Local energies for two electrons on a wheel with six spokes

The bonds ⟨ij⟩ are 1–2, 1–6, 1–7, 2–3, 2–7, 3–4, 3–7, 4–5, 4–7, 5–6, 5–7, 6–7. An up and a down electron hop with amplitude −t, and have energy U on the same site and V on bonded sites. Enclose the lowest eigenvalue E₀ for
  (a) t = 1 on 1–2, 1–6, 2–3, 3–4, 4–5, 5–6 and 2 elsewhere; U = −4; V = 1
  (b) t = 1; U = 8; V = 1
  (c) t = 1; U = −4; V = −4

Bounds are rounded outwards (lower ones down, upper ones up). Percentages come from the rounded numbers as printed.

(a) Let ψ depend on the particles' sites, in the order named. No off-diagonal element is positive, so by Perron–Frobenius some ground state is nonnegative and has every symmetry. Up to the site permutations (1 2 3 4 5 6) and (1 3)(4 6), and exchanging the electrons, the amplitudes (with their weights) are ψ₁ on [1,1] (6), ψ₂ on [1,2] (12), ψ₃ on [1,3] (12), ψ₄ on [1,4] (6), ψ₅ on [1,7] (12), ψ₆ on [7,7] (1). The weight w counts the configurations that share an amplitude. H is symmetric for the squared norm Σ wψ², and ⟨H⟩ = Σ wψ(Hψ)/Σ wψ². On the amplitudes, H acts as
  (Hψ)₁ = −4ψ₁ − 4ψ₂ − 4ψ₅
  (Hψ)₂ = −2ψ₁ + ψ₂ − 2ψ₃ − 4ψ₅
  (Hψ)₃ = −2ψ₂ − 2ψ₄ − 4ψ₅
  (Hψ)₄ = −4ψ₃ − 4ψ₅
  (Hψ)₅ = −2ψ₁ − 4ψ₂ − 4ψ₃ − 2ψ₄ − ψ₅ − 2ψ₆
  (Hψ)₆ = −24ψ₅ − 4ψ₆
The row sums are −12, −7, −8, −8, −15, −28, so E₀ ≥ −28 (Gershgorin).

For any positive ψ, the lowest level is a weighted average of the entry-by-entry ratios Hψ/ψ, as the overlap of ψ with that nonnegative ground state shows. So the least ratio is a lower bound (Barta), while ⟨H⟩ is an upper bound. ψ = (2, 1, 1, 1, 2, 5) gives Hψ = (−20, −13, −12, −12, −26, −68), with ratios −10, −13, −12, −12, −13, −13.6. The least gives E₀ ≥ −68/5 = −13.6, and ⟨H⟩ = (−240 − 156 − 144 − 72 − 624 − 340)/(24 + 12 + 12 + 6 + 48 + 25) = −1576/127 ≤ −12.4094.

ψ = (3, 2, 2, 2, 4, 11) gives Hψ = (−36, −24, −24, −24, −52, −140), with ratios of about −12, −12, −12, −12, −13, −12.73. The least gives E₀ ≥ −13, and ⟨H⟩ = (−648 − 576 − 576 − 288 − 2496 − 1540)/(54 + 48 + 48 + 24 + 192 + 121) = −6124/487 ≤ −12.5749.

ψ = (22, 15, 15, 15, 32, 89) gives Hψ = (−276, −187, −188, −188, −404, −1124), with ratios of about −12.55, −12.47, −12.53, −12.53, −12.625, −12.63. The least gives E₀ ≥ −1124/89 ≥ −12.6293, and ⟨H⟩ = (−36432 − 33660 − 33840 − 16920 − 155136 − 100036)/(2904 + 2700 + 2700 + 1350 + 12288 + 7921) ≤ −12.5916.

Hence −12.6293 ≤ E₀ ≤ −12.5916, a gap of 0.44% of the trial energy's depth below the best unsymmetrized configuration (at −4). Numerically (uncertified) E₀ ≈ −12.5919, so the lower bound has over 99% of the slack.

(b) Now
  (Hψ)₁ = 8ψ₁ − 4ψ₂ − 2ψ₅
  (Hψ)₂ = −2ψ₁ + ψ₂ − 2ψ₃ − 2ψ₅
  (Hψ)₃ = −2ψ₂ − 2ψ₄ − 2ψ₅
  (Hψ)₄ = −4ψ₃ − 2ψ₅
  (Hψ)₅ = −ψ₁ − 2ψ₂ − 2ψ₃ − ψ₄ − ψ₅ − ψ₆
  (Hψ)₆ = −12ψ₅ + 8ψ₆
The row sums are 2, −5, −6, −6, −8, −4, so E₀ ≥ −8.

ψ = (2, 4, 5, 5, 6, 5) gives Hψ = (−12, −22, −30, −32, −36, −32), with ratios −6, −5.5, −6, −6.4, −6, −6.4. The least gives E₀ ≥ −32/5 = −6.4, and ⟨H⟩ = (−144 − 1056 − 1800 − 960 − 2592 − 160)/(24 + 192 + 300 + 150 + 432 + 25) = −6712/1123 ≤ −5.9768.

ψ = (6, 11, 15, 16, 18, 16) gives Hψ = (−32, −67, −90, −96, −108, −88), with ratios of about −5.33, −6.09, −6, −6, −6, −5.5. The least gives E₀ ≥ −67/11 ≥ −6.0910, and ⟨H⟩ = (−1152 − 8844 − 16200 − 9216 − 23328 − 1408)/(216 + 1452 + 2700 + 1536 + 3888 + 256) ≤ −5.9860.

ψ = (12, 23, 31, 33, 37, 32) gives Hψ = (−70, −137, −186, −198, −222, −188), with ratios of about −5.83, −5.96, −6, −6, −6, −5.875. The least gives E₀ ≥ −6, and ⟨H⟩ = (−5040 − 37812 − 69192 − 39204 − 98568 − 6016)/(864 + 6348 + 11532 + 6534 + 16428 + 1024) ≤ −5.9871.

Hence −6 ≤ E₀ ≤ −5.9871, a gap of 0.22% of the trial energy's depth below the best unsymmetrized configuration (at 0). Numerically E₀ ≈ −5.9873, so the lower bound has 98% of the slack.

(c) Now
  (Hψ)₁ = −4ψ₁ − 4ψ₂ − 2ψ₅
  (Hψ)₂ = −2ψ₁ − 4ψ₂ − 2ψ₃ − 2ψ₅
  (Hψ)₃ = −2ψ₂ − 2ψ₄ − 2ψ₅
  (Hψ)₄ = −4ψ₃ − 2ψ₅
  (Hψ)₅ = −ψ₁ − 2ψ₂ − 2ψ₃ − ψ₄ − 6ψ₅ − ψ₆
  (Hψ)₆ = −12ψ₅ − 4ψ₆
The row sums are −10, −10, −6, −6, −13, −16, so E₀ ≥ −16.

ψ = (2, 2, 2, 2, 3, 5) gives Hψ = (−22, −22, −14, −14, −35, −56), with ratios of about −11, −11, −7, −7, −11.67, −11.2. The least gives E₀ ≥ −35/3 ≥ −11.6667, and ⟨H⟩ = (−264 − 528 − 336 − 168 − 1260 − 280)/(24 + 48 + 48 + 24 + 108 + 25) = −2836/277 ≤ −10.2382.

ψ = (6, 5, 3, 3, 8, 14) gives Hψ = (−60, −54, −32, −28, −87, −152), with ratios of about −10, −10.8, −10.67, −9.33, −10.875, −10.86. The least gives E₀ ≥ −87/8 = −10.875, and ⟨H⟩ = (−2160 − 3240 − 1152 − 504 − 8352 − 2128)/(216 + 300 + 108 + 54 + 768 + 196) = −8768/821 ≤ −10.6796.

ψ = (22, 20, 12, 11, 33, 59) gives Hψ = (−234, −214, −128, −114, −354, −632), with ratios of about −10.64, −10.7, −10.67, −10.36, −10.73, −10.71. The least gives E₀ ≥ −118/11 ≥ −10.7273, and ⟨H⟩ = (−30888 − 51360 − 18432 − 7524 − 140184 − 37288)/(2904 + 4800 + 1728 + 726 + 13068 + 3481) ≤ −10.6966.

Hence −10.7273 ≤ E₀ ≤ −10.6966, a gap of 0.46% of the trial energy's depth below the best unsymmetrized configuration (at −4). Numerically E₀ ≈ −10.6971, so the lower bound has 98% of the slack.